Quenched free energy of a disordered frustrated Ising chain

Ising spins ± sit on an infinite chain. A step adds a spin, with weight x if it equals the last one, times y if it differs from the one before that. Steps are independently of type A with y = 4 or B with y = 1, with probabilities 3/4 and 1/4, and x = 4 throughout. Bound γ = lim ⟨ln Z⟩/N = −βf per step.

Bounds are rounded outwards (lower ones down, upper ones up), as are the least and greatest ratios below. Gaps come from the printed numbers.

The state is the last two spins, equal or not. From the old state (row) to the new (column), the transfer matrices are A = [4 4; 16 1] and B = [4 1; 4 1].

By Jensen, averaging Z itself bounds γ from above: (3/4)A + (1/4)B = [16 13; 52 4]/4 has the characteristic polynomial 4λ² − 20λ − 153 and top eigenvalue (5 + √178)/2 ≈ 9.1708, so γ ≤ 2.2161. Multiplying each type's matrix by some c > 0 only adds ⟨ln c⟩ to γ, but can improve this annealed bound (Morita). Annealing shifts the types' frequencies to 0.870 and 0.130, and c = (3, 7) counters that. It gives [64 43; 172 16]/4, with eigenvalue (20 + √1993)/2 ≈ 32.3215, and subtracting (3/4) ln 3 + (1/4) ln 7 leaves γ ≤ 2.1653. Such weights on runs of 2, 3 and 4 steps give 2.164886, 2.1648694 and 2.1648661. From below, ln Z is convex in the entries' logarithms, so each entry may be replaced by its geometric mean: [4 2.8284271; 11.313708 1] has eigenvalue 8.3523, and γ ≥ 2.1225.

End the product of matrices with the column e = (2, 3), which doesn't change γ. A step M after the k steps W multiplies Z by a weighted mean of the ratios of WMe's components to We's, whatever came earlier. So the mean logarithms of the least and greatest ratio bound γ.
k = 0: Ae = (20, 35): 10 to 35/3; Be = (11, 11): 11/3 to 11/2. So (3/4) ln 10 + (1/4) ln(11/3) ≤ γ ≤ (3/4) ln(35/3) + (1/4) ln(11/2), or 2.051 ≤ γ ≤ 2.269.
k = 1: AAe = (220, 355): 71/7 to 11; ABe = (88, 187): 22/5 to 187/35; BAe = (115, 115): 115/11; BBe = (55, 55): 5. So (9/16) ln(71/7) + (3/16) ln(22/5) + (3/16) ln(115/11) + (1/16) ln 5 ≤ γ ≤ (9/16) ln 11 + (3/16) ln(187/35) + (3/16) ln(115/11) + (1/16) ln 5, or 2.121 ≤ γ ≤ 2.204.
k = 2: AAAe = (2300, 3875): 115/11 to 775/71; AABe = (1100, 1595): 319/71 to 5; ABAe = (920, 1955): 115/11; ABBe = (440, 935): 5; BAAe = (1235, 1235): 247/23; BABe = (539, 539): 539/115; BBAe = (575, 575): 115/11; BBBe = (275, 275): 5. So 2.148 ≤ γ ≤ 2.182.
k = 3: AAAAe = (24700, 40675): 10.496 to 247/23; AAABe = (10780, 19195): 539/115 to 4.954; AABAe = (11500, 16675): 115/11; AABBe = (5500, 7975): 5; ABAAe = (9880, 20995): 247/23; ABABe = (4312, 9163): 539/115; ABBAe = (4600, 9775): 115/11; ABBBe = (2200, 4675): 5; BAAAe = (13075, 13075): 10.587 to 10.588; BAABe = (5995, 5995): 4.854 to 4.855; BABAe = (5635, 5635): 115/11; BABBe = (2695, 2695): 5; BBAAe = (6175, 6175): 247/23; BBABe = (2695, 2695): 539/115; BBBAe = (2875, 2875): 115/11; BBBBe = (1375, 1375): 5. The unrounded ratios give 2.158 ≤ γ ≤ 2.172.

Gaps are relative to the plain annealed bound's excess over the last row's midpoint, 0.0512.
k | sequences | γ ≥ | γ ≤ | gap | time
3 | 16 | 2.158 | 2.172 | 27% | <0.01 s
4 | 32 | 2.1623 | 2.1676 | 10% | <0.01 s
5 | 64 | 2.1638 | 2.1659 | 4.1% | <0.01 s
6 | 128 | 2.16446 | 2.16529 | 1.6% | <0.01 s
7 | 256 | 2.16469 | 2.16503 | 0.66% | <0.01 s
8 | 512 | 2.16480 | 2.16494 | 0.27% | <0.01 s
10 | 2,048 | 2.164855 | 2.164876 | 0.041% | 0.01 s
12 | 8,192 | 2.1648635 | 2.1648669 | 0.0066% | 0.03 s
14 | 32,768 | 2.16486489 | 2.16486541 | 0.0010% | 0.2 s

The periodic chain AABA = [3200 1700; 4640 2465] grows at 2.1605 per step, below γ. Long pure stretches, with eigenvalues (5 + √265)/2 and 5, give 2.1758, above γ.